Two-mode Rabi model with a Stark term and a Kerr term: bounds on ⟨a†a⟩

A doublet (σz = ±1, σ₊ = σ₋† = |↑⟩⟨↓|) couples to untruncated oscillators a and b. In units of a's quantum,
H = a†a + 1.25b†b + σz + 0.1σz a†a + 0.05a†²a² + 0.3(ab + a†b†)(σ₊ + σ₋).
Enclose ⟨a†a⟩ in the lowest of the states that H connects to |0,0,↓⟩ (no quanta in a, none in b).

Bounds are rounded outwards (lower ones down, upper ones up), and pivots are rounded down. Widths come from the printed numbers.

abσ₊ annihilates |0,0,↓⟩, and a†b†σ₊ and a†b†σ₋ alternately generate |0,0,↓⟩, |1,1,↑⟩, |2,2,↓⟩, |3,3,↑⟩, |4,4,↓⟩, …. In this chain d(n) = ⟨n|H|n⟩ and β(n) = ⟨n−1|H|n⟩², counting sites from 0.
|2j,2j,↓⟩: d(2j) = 2j + 1.25(2j) − 1 − 0.1(2j) + 0.05(2j)(2j−1) = 0.2j² + 4.2j − 1, β(2j) = 0.09(2j)².
|2j+1,2j+1,↑⟩: d(2j+1) = (2j+1) + 1.25(2j+1) + 1 + 0.1(2j+1) + 0.05(2j+1)(2j) = 0.2j² + 4.8j + 3.35, β(2j+1) = 0.09(2j+1)².
Thus d = −1, 3.35, 3.4, 8.35, 8.2, 13.75, 13.4, 19.55, … and β = 0, 0.09, 0.36, 0.81, 1.44, 2.25, 3.24, 4.41, ….

The lowest state is a trial state for H + εa†a, whose lowest level therefore obeys E(ε) ≤ E(0) + ε⟨a†a⟩. So E(0) is needed from above, and E(±ε) from below. The state ψ = (100, −7, 1) has Σψ² = 10050 and Σdψ² = −10000 + 164.15 + 3.4 = −9832.45, and the links subtract 2(700√0.09 + 7√0.36) ≥ 428.4, so ⟨H⟩ ≤ (−9832.45 − 428.4)/10050 ≤ −1.0209. Its own value of a†a, (49 + 2)/10050 ≈ 0.00507, is no bound.

For ε = 0.05, d(2j) = 0.2j² + 4.3j − 1 and d(2j+1) = 0.2j² + 4.9j + 3.4. For any weight q > 0, a link can lower the energy by at most qψ(n)² + (β/q)ψ(n−1)², by a completed square. So H ≥ diag R, with R(n) = d(n) − q(n) − β(n+1)/q(n+1) and q(0) = 0. The weights q(2j) = 2(2j) and q(2j+1) = 2(2j+1) give
R(2j) = 0.2j² + 4.3j − 1 − 2(2j) − 0.045(2j+1) = 0.2j² + 0.21j − 1.045,
R(2j+1) = 0.2j² + 4.9j + 3.4 − 2(2j+1) − 0.045(2j+2) = 0.2j² + 0.81j + 1.31.
Beyond site 3, R(n) ≥ R(4) = 0.175 ≥ x = −1.0209, so there the pivots of H − x, eliminated inwards by p(n) = d(n) − x − β(n+1)/p(n+1), are at least q(n). From q(4) = 8, rounding down:
p(3): 9.5209 − 1.44/8 → 9.3409
p(2): 4.5209 − 0.81/9.3409 → 4.4341
p(1): 4.4209 − 0.36/4.4341 → 4.3397
p(0): 0.0209 − 0.09/4.3397 → 0.0001
All are positive, so E(0.05) ≥ −1.0209.

For ε = −0.05, d(2j) = 0.2j² + 4.1j − 1 and d(2j+1) = 0.2j² + 4.7j + 3.3. The same q gives R(2j) = 0.2j² + 0.01j − 1.045 and R(2j+1) = 0.2j² + 0.61j + 1.21. Beyond site 3, R(n) ≥ R(4) = −0.225 ≥ x = −1.0214, and from q(4) = 8:
p(3): 9.2214 − 1.44/8 → 9.0414
p(2): 4.3214 − 0.81/9.0414 → 4.2318
p(1): 4.3214 − 0.36/4.2318 → 4.2363
p(0): 0.0214 − 0.09/4.2363 → 0.0001
So E(−0.05) ≥ −1.0214.

Hence ⟨a†a⟩ ≥ (−1.0209 + 1.0209)/0.05 = 0 (which is trivial) and ⟨a†a⟩ ≤ (−1.0209 + 1.0214)/0.05 = 0.01. With more digits in the energies, and ⟨a†a⟩ ≈ 0.00506 as the scale:
last site kept | ε | lower | upper | width/⟨a†a⟩
1 | ±0.1 | 0.0004 | 0.0094 | 1.8
1 | ±0.01 | −0.039 | 0.048 | 17
1 | ±0.001 | −0.43 | 0.44 | 172
3 | ±0.1 | 0.00493 | 0.00520 | 0.053
3 | ±0.01 | 0.005031 | 0.005090 | 0.012
3 | ±0.001 | 0.00490 | 0.00522 | 0.063
5 | ±0.1 | 0.00493 | 0.00520 | 0.053
5 | ±0.01 | 0.005047 | 0.005074 | 0.0053
5 | ±0.001 | 0.0050587 | 0.0050617 | 5.9e-4

The curvature −E″(0) ≈ 0.0026 adds about 0.0026|ε| to the width at small ε, while errors in the energies are divided by |ε|. From the row with last site 5 and ε = ±0.001, 0.0050587 ≤ ⟨a†a⟩ ≤ 0.0050617.